Three-index conditions on a few orbitals: H₂BNH₂⁺, (5e, 6o)

The model geometry is C2, with these bond lengths in Å: B–N 1.45; B–H1, B–H2 1.21; N–H3, N–H4 1.03. Angles: H1–B–N 119°, H3–N–B 123°. Dihedrals: H1–B–N–H3 99°, H2–B–N–H3 −81°. H is the Coulomb Hamiltonian of 5 electrons in the 6 natural orbitals of a ²B CASSCF/def2-SVP solution, with 5 inner orbitals (4 a, 1 b) kept full. This finite model is defined by its integrals in double precision, and its lower bounds say nothing about the continuum.

Orbitals (C2 labels; main atomic weights):
1 (b): σ(B–H); B 2p 53%, H1/H2 1s 39%
2 (a): σ(B–H); H1/H2 1s 48%, B 2s 34%
3 (b): N 2p
4 (a): σ*(B–H); H1/H2 1s 49%, B 2s 40%
5 (b): σ*(B–H); H1/H2 1s 52%, B 2p 44%
6 (b): B 2p

The determinant Φ with occupations |221000⟩ and unpaired spins up lies at −81.0893 hartree. E is H's lowest doublet eigenvalue, in millihartree (mEh) from there, and −E will be called the correlation energy. On which orbitals must T1 and T2′ be imposed to mend the DQG lower bound?

Energy bounds are rounded outwards (lower ones down, upper ones up). The gaps and percentages that follow come from the printed numbers.

⟨H⟩ is linear in the one- and two-electron density matrices (the moments), so its minimum under conditions that every state obeys is a lower bound, here certified in interval arithmetic. The minimizing moments are called the optimum. With annihilators a, occupations n = a†a and their total N, ⟨B†B⟩ ≥ 0 for any linear combination B of monomials aa (D), a†a† (Q) or a†a (G). For aaa (T1) or a†aa (T2), the three-electron terms cancel in ⟨B†B + BB†⟩ ≥ 0. T2′ is ⟨B†B + CC†⟩ ≥ 0, where C is of type a†aa and B adds single annihilators to it. With S_z = S = 1/2, the sum rules are ⟨X(N↑ − 3)⟩ = ⟨X(N↓ − 2)⟩ = ⟨XS₊⟩ = 0 for X = 1 or a†a.

Full CI (108 ²B functions) gives a state Ψ with the leading weights |221000⟩ 0.977, |111110⟩ 0.0065, |201002⟩ 0.0036, |021020⟩ 0.0029, |201200⟩ 0.0026, |121010⟩ 0.0018 and occupations 1.979, 1.977, 1.000, 0.018, 0.017, 0.008. Ψ proves E ≤ −35.0865 and is numerically exact, so a lower bound's gap to that is its own slack. DQG gives E ≥ −37.61 in 0.2 s, a gap of 2.5235 mEh, or 7.2% of the correlation energy.

Restricted to k orbitals, T1 and T2′ are matrices with one row for each operator, or C(2k,3) + 2k C(2k,2) + 2k rows. The DQG optimum, with (uncertified) occupations 1.975, 1.976, 1.000, 0.019, 0.019, 0.011, violates them by over 10⁻⁵ on 6 of the 15 pairs, 19 of the 20 triples and 15 of the 15 quadruples of orbitals. An eigenvalue is the least value of a condition's mean square over B with coefficients of norm 1. Each line below adds the conditions on one of the most violated sets to DQG, or on all sets of a size at once, as separate matrices.
orbitals | rows | lowest eigenvalue | E ≥ | DQG gap closed
{4,6} | 32 | −0.00087 | −37.59 | 0.8%
{1,6} | 32 | −0.00069 | −37.60 | 0.4%
{1,2,6} | 116 | −0.0021 | −37.45 | 6.3%
{1,4,6} | 116 | −0.0015 | −37.55 | 2.4%
{1,3,6} | 116 | −0.0015 | −37.51 | 4.0%
{1,2,4,6} | 288 | −0.0031 | −37.25 | 14%
{1,2,5,6} | 288 | −0.0029 | −37.25 | 14%
{1,2,3,6} | 288 | −0.0025 | −37.34 | 11%
{1,2,4,5} | 288 | −0.0024 | −36.893 | 28%
all pairs | 480 | – | −37.58 | 1.2%
all triples | 2320 | – | −37.19 | 17%
all quadruples | 4320 | – | −36.324 | 51%

Now grow the best of those quadruples, 1, 2 [σ(B–H)] and 4, 5 [σ*(B–H)], by adding each time the orbital that exposes the lowest eigenvalue. The DQG optimum violates T1 on the set. Take B₁ = a₄↑a₁↓a₁↑, B₂ = a₅↑a₂↑a₁↓ and B₃ = a₅↑a₂↓a₁↑ (braces are anticommutators).
rounded mean of | Ψ | DQG
{B₁†, B₁} = n₁↑n₁↓n₄↑ + (1−n₁↑)(1−n₁↓)(1−n₄↑) = 1 − n₁↑ − n₁↓ − n₄↑ + n₁↑n₁↓ + n₁↑n₄↑ + n₁↓n₄↑ | 0.00667 | 0.00719
{B₂†, B₂} = n₁↓n₂↑n₅↑ + (1−n₁↓)(1−n₂↑)(1−n₅↑) | 0.00445 | 0.00586
{B₃†, B₃} = n₁↑n₂↓n₅↑ + (1−n₁↑)(1−n₂↓)(1−n₅↑) | 0.00468 | 0.00438
{B₁†, B₂} = −[n₁↓ + (1−n₁↓)]a†₁↑a†₄↑a₅↑a₂↑ = −a†₁↑a†₄↑a₅↑a₂↑ | 0.00490 | 0.00555
{B₁†, B₃} = [n₁↑ + (1−n₁↑)]a†₁↓a†₄↑a₅↑a₂↓ = a†₁↓a†₄↑a₅↑a₂↓ | −0.00503 | −0.00510
{B₂†, B₃} = [n₅↑ + (1−n₅↑)]a†₁↓a†₂↑a₂↓a₁↑ = a†₁↓a†₂↑a₂↓a₁↑ | −0.00348 | −0.00170
For B = 2B₁ − B₂ + 2B₃, the last column gives ⟨B†B + BB†⟩ = 4×0.00719 + 0.00586 + 4×0.00438 − 4×0.00555 − 8×0.00510 + 4×0.00170 = −0.00406, against 0.00393 in Ψ.
The DQG optimum violates T2′ on the set. Take B₁ = a†₂↓a₄↓a₁↑ and B₂ = a†₂↓a₅↓a₂↑.
rounded mean of | Ψ | DQG
{B₁†, B₁} = n₁↑(1−n₂↓)n₄↓ + (1−n₁↑)n₂↓(1−n₄↓) = n₂↓ − n₁↑n₂↓ + n₁↑n₄↓ − n₂↓n₄↓ | 0.0070 | 0.0082
{B₂†, B₂} = n₂↑(1−n₂↓)n₅↓ + (1−n₂↑)n₂↓(1−n₅↓) | 0.0033 | 0.0009
{B₁†, B₂} = [(1−n₂↓) + n₂↓]a†₁↑a†₄↓a₅↓a₂↑ = a†₁↑a†₄↓a₅↓a₂↑ | −0.0039 | −0.0043
In the last column the cross term's size exceeds the Cauchy–Schwarz limit √(0.0082×0.0009) = 0.0027. For B = B₁ + 2B₂, ⟨B†B + BB†⟩ = 0.0082 + 4×0.0009 − 4×0.0043 = −0.0054, against 0.0046 in Ψ. With 288 rows on {1,2,4,5} (0.4 s), E ≥ −36.893: 28% of the DQG gap is closed.

Adding orbital 3 or 6 would expose an eigenvalue of −0.0025 or −0.0031, so 6 [B 2p] is next. The previous optimum violates T1 on the enlarged set. Take B₁ = a₆↓a₆↑a₄↑, B₂ = a₄↑a₁↓a₁↑ and B₃ = a₄↑a₂↓a₂↑.
rounded mean of | Ψ | optimum
{B₁†, B₁} = n₄↑n₆↑n₆↓ + (1−n₄↑)(1−n₆↑)(1−n₆↓) = 1 − n₄↑ − n₆↑ − n₆↓ + n₄↑n₆↑ + n₄↑n₆↓ + n₆↑n₆↓ | 0.9863 | 0.9869
{B₂†, B₂} = n₁↑n₁↓n₄↑ + (1−n₁↑)(1−n₁↓)(1−n₄↑) | 0.0067 | 0.0068
{B₃†, B₃} = n₂↑n₂↓n₄↑ + (1−n₂↑)(1−n₂↓)(1−n₄↑) | 0.0066 | 0.0047
{B₁†, B₂} = [n₄↑ + (1−n₄↑)]a†₆↑a†₆↓a₁↓a₁↑ = a†₆↑a†₆↓a₁↓a₁↑ | −0.0151 | −0.0161
{B₁†, B₃} = [n₄↑ + (1−n₄↑)]a†₆↑a†₆↓a₂↓a₂↑ = a†₆↑a†₆↓a₂↓a₂↑ | −0.0600 | −0.0655
{B₂†, B₃} = [n₄↑ + (1−n₄↑)]a†₁↑a†₁↓a₂↓a₂↑ = a†₁↑a†₁↓a₂↓a₂↑ | 0.0047 | 0.0042
For B = B₁ − 5B₂ + 13B₃, the last column gives ⟨B†B + BB†⟩ = 0.9869 + 25×0.0068 + 169×0.0047 + 10×0.0161 − 26×0.0655 − 130×0.0042 = −0.1368, against 0.2492 in Ψ.
The previous optimum violates T2′ on the enlarged set. Take B₁ = a†₁↑a₆↓a₅↑ and B₂ = a†₆↑a₆↓a₅↑.
rounded mean of | Ψ | optimum
{B₁†, B₁} = (1−n₁↑)n₅↑n₆↓ + n₁↑(1−n₅↑)(1−n₆↓) = n₁↑ − n₁↑n₅↑ − n₁↑n₆↓ + n₅↑n₆↓ | 0.98291 | 0.98282
{B₂†, B₂} = n₅↑(1−n₆↑)n₆↓ + (1−n₅↑)n₆↑(1−n₆↓) | 0.00042 | −0.00001
{B₁†, B₂} = −[n₅↑n₆↓ − (1−n₅↑)(1−n₆↓)]a†₆↑a₁↑ = (1 − n₅↑ − n₆↓)a†₆↑a₁↑ | −0.00736 | −0.01361
The last column's −0.00001 for B₂ is already impossible, and the cross term makes it worse. For B = B₁ + 44B₂, ⟨B†B + BB†⟩ = 0.98282 − 1936×0.00001 − 88×0.01361 = −0.23422, against 1.14835 in Ψ. With 580 rows on {1,2,4,5,6} (0.9 s), E ≥ −36.083: 61% of the DQG gap is closed.

Orbital 3 [N 2p] comes last. The previous optimum violates T1 on the enlarged set. Take B₁ = a₅↑a₃↑a₁↑ and B₂ = a₄↑a₂↑a₁↑.
rounded mean of | Ψ | optimum
{B₁†, B₁} = n₁↑n₃↑n₅↑ + (1−n₁↑)(1−n₃↑)(1−n₅↑) = 1 − n₁↑ − n₃↑ − n₅↑ + n₁↑n₃↑ + n₁↑n₅↑ + n₃↑n₅↑ | 0.00220 | 0.00161
{B₂†, B₂} = n₁↑n₂↑n₄↑ + (1−n₁↑)(1−n₂↑)(1−n₄↑) | 0.00079 | 0.00066
{B₁†, B₂} = [n₁↑ + (1−n₁↑)]a†₃↑a†₅↑a₄↑a₂↑ = a†₃↑a†₅↑a₄↑a₂↑ | 0.00119 | 0.00151
In the last column the cross term's size exceeds the Cauchy–Schwarz limit √(0.00161×0.00066) = 0.00103. For B = B₁ − B₂, ⟨B†B + BB†⟩ = 0.00161 + 0.00066 − 2×0.00151 = −0.00075, against 0.00061 in Ψ.
The previous optimum violates T2′ on the enlarged set. Take B₁ = a†₅↑a₅↓a₃↓ and B₂ = a†₄↑a₅↓a₄↓.
rounded mean of | Ψ | optimum
{B₁†, B₁} = n₃↓(1−n₅↑)n₅↓ + (1−n₃↓)n₅↑(1−n₅↓) = n₅↑ − n₃↓n₅↑ + n₃↓n₅↓ − n₅↑n₅↓ | 0.00374 | 0.00329
{B₂†, B₂} = (1−n₄↑)n₄↓n₅↓ + n₄↑(1−n₄↓)(1−n₅↓) | 0.00110 | 0.00105
{B₁†, B₂} = −[n₅↓ + (1−n₅↓)]a†₃↓a†₄↑a₅↑a₄↓ = −a†₃↓a†₄↑a₅↑a₄↓ | 0.00164 | 0.00197
In the last column the cross term's size exceeds the Cauchy–Schwarz limit √(0.00329×0.00105) = 0.00186. For B = B₁ − 2B₂, ⟨B†B + BB†⟩ = 0.00329 + 4×0.00105 − 4×0.00197 = −0.00039, against 0.00158 in Ψ. With 1,024 rows on {1,2,3,4,5,6} (3.2 s), E ≥ −35.0980: 99.5% of the DQG gap is closed, and 0.0115 mEh (0.033% of the correlation energy) is left.

Leaving one orbital out loses part of the full gain, from DQG to T1 and T2′ on all orbitals:
orbital | occupation in Ψ | E ≥ | share of the full gain lost
1 [σ(B–H)] | 1.979 | −36.888 | 71%
2 [σ(B–H)] | 1.977 | −36.764 | 66%
3 [N 2p] | 1.000 | −36.083 | 39%
4 [σ*(B–H)] | 0.018 | −36.770 | 67%
5 [σ*(B–H)] | 0.017 | −36.847 | 70%
6 [B 2p] | 0.008 | −35.743 | 26%

So 5 of the 6 orbitals, with 57% of the rows, bring 61% of what all 6 gain.